A three-state model of the quadrupole moment Θ_xx of [CH₂CHCHCHCHCHCH₂]⁻, bounded by hand

C₇H₉⁻ is the planar all-trans zigzag CH₂–CH–CH–CH–CH–CH–CH₂, numbered 1 to 7 in that order. Its chain bonds lie in the yz plane at ±30° to +y, with the even atoms towards +z, and all its angles are 120°. Its bonds, and their symmetric copies, are C1–C2 = 1.38, C2–C3 = 1.43, C3–C4 = 1.41 and C–H = 1.09 Å. Take the Coulomb Hamiltonian Ĥ of 8 π electrons (44 more are frozen) in 7 orbitals: π₁² π₂² π₃² π₄² of Hartree–Fock (RHF) in cc-pVDZ, and the 3 virtual π combinations closest to the STO-3G space. A is the quadrupole moment Θ_xx, ½Σq(3x² − r²) over all charges q, about the centre of nuclear charge (in ea₀²).

Keep only the RHF determinant Φ and the normalized parts π₄² → π₅² of ĤΦ and π₄ → π₆ of AΦ. In that order, rounding defines a finite model. With rows separated by semicolons, the energy above Φ's, in 0.01 Eh, is
H = [0, 5, 0; 5, 50, 7; 0, 7, 38],
and A = 9.667 + 0.1B, with
B = [0, 0, 93; 0, 14, 0; 93, 0, 22].
Enclose ⟨B⟩ in the lowest eigenvector ψ of H, whose eigenvalue is E₀. Bounds are rounded outwards.

The bounds on s² and 2sΔ, and the second proof's energy U, are rounded up before they are used. Widths and the percentage come from the printed numbers.

Without its first row and column, H has Gershgorin discs that start at 50 − 7 = 43 and 38 − 7 = 31. By interlacing, its second eigenvalue is at least β = 31. The discs of B give −93 ≤ B ≤ 115. A trial vector with mean energy U and variance σ² is within an angle of ψ whose sine s obeys s² ≤ σ²/(σ² + (β − U)²). If B has mean b and variance Δ² in it, splitting ψ along and across it gives b − 2sΔ − s²(b + 93) ≤ ⟨B⟩ ≤ b + 2sΔ + s²(115 − b).

Φ itself has U = b = 0, σ² = 5² = 25 and Δ² = 93² = 8649. So s² ≤ 25/(25 + 31²) ≈ 0.0254, 2sΔ ≤ 29.7, and ⟨B⟩ lies in [−33, 33].

First-order perturbation theory gives (1, −5/50, 0/38), and 20 times that rounds to v = (20, −2, 0). Then v·v = 404, Hv = (−10, 0, −14) and Bv = (0, −28, 1860), so U = −200/404 ≈ −0.495050, σ² = 296/404 − U² ≈ 0.48760, b = 56/404 ≈ 0.139 and Δ² = 3460384/404 − b² ≈ 8565. So s² ≤ 0.48760/(0.48760 + 31.495²) ≈ 0.000492, 2sΔ ≤ 4.11, and ⟨B⟩ lies in [−4.1, 4.4].

Correcting each entry but the first by its residual over H_ii − U gives (20, −2 + 1/50.5, 14/38.5), and 5 times that rounds to v = (100, −10, 2). Then v·v = 10104, Hv = (−50, 14, 6) and Bv = (186, −140, 9344), so U = −5128/10104 ≈ −0.5075218, σ² = 2732/10104 − U² ≈ 0.012810, b = 38688/10104 ≈ 3.829 and Δ² = 87364532/10104 − b² ≈ 8632. So s² ≤ 0.012810/(0.012810 + 31.508²) ≈ 1.30×10⁻⁵, 2sΔ ≤ 0.670, and ⟨B⟩ lies in [3.1, 4.6].

Correcting each entry but the first by its residual over H_ii − U gives (100, −10 − 8.9/50.5, 2 − 7/38.5), and 5 times that rounds to v = (500, −51, 9). Then v·v = 252682, Hv = (−255, 13, −15) and Bv = (837, −714, 46698), so U = −128298/252682 ≈ −0.50774491, σ² = 65419/252682 − U² ≈ 0.0010936, b = 875196/252682 ≈ 3.464 and Δ² = 2181913569/252682 − b² ≈ 8623. So s² ≤ 0.0010936/(0.0010936 + 31.508²) ≈ 1.11×10⁻⁶, 2sΔ ≤ 0.196, and ⟨B⟩ lies in [3.26, 3.66].

A second proof needs no gap. If H + λB − L is positive, its mean in ψ gives λ⟨B⟩ ≥ L − E₀ ≥ L − U, with U = −0.50774 from the last v. Each L is just under the lowest eigenvalue of H + λB, found numerically, at the best of 12 round λ of each sign. For λ = 0.001 and L = −0.50446 that matrix is [0.50446, 5, 0.093; 5, 50.51846, 7; 0.093, 7, 38.52646]. Eliminating from the last row up, exactly but shown rounded, leaves [0.504236, 4.983103; 4.983103, 49.246607], and finally 0.504236 − 4.983103²/49.246607 ≈ 1×10⁻⁵. All pivots are positive, so ⟨B⟩ ≥ (−0.50446 + 0.50774)/0.001 = 3.28.

For λ = −0.001 and L = −0.51155 that matrix is [0.51155, 5, −0.093; 5, 50.49755, 7; −0.093, 7, 38.48955]. Eliminating from the last row up, exactly but shown rounded, leaves [0.511325, 5.016914; 5.016914, 49.224477], and finally 0.511325 − 5.016914²/49.224477 ≈ 6×10⁻⁶. All pivots are positive, so ⟨B⟩ ≤ (−0.51155 + 0.50774)/(−0.001) = 3.81.

The first proof's best interval is 1.3 times narrower than the second's. Together they put ⟨B⟩ in [3.28, 3.66], and this model's ⟨A⟩ in [9.995, 10.033] ea₀². Diagonalization (uncertified) gives E₀ = −0.50777, a second eigenvalue of 34.9 against β = 31, and ⟨B⟩ = 3.548, of whose size the width is 11%. With all ¹A₁ states of these orbitals, ⟨A⟩ would be 8.46; the bounds cover neither the truncation nor the rounding.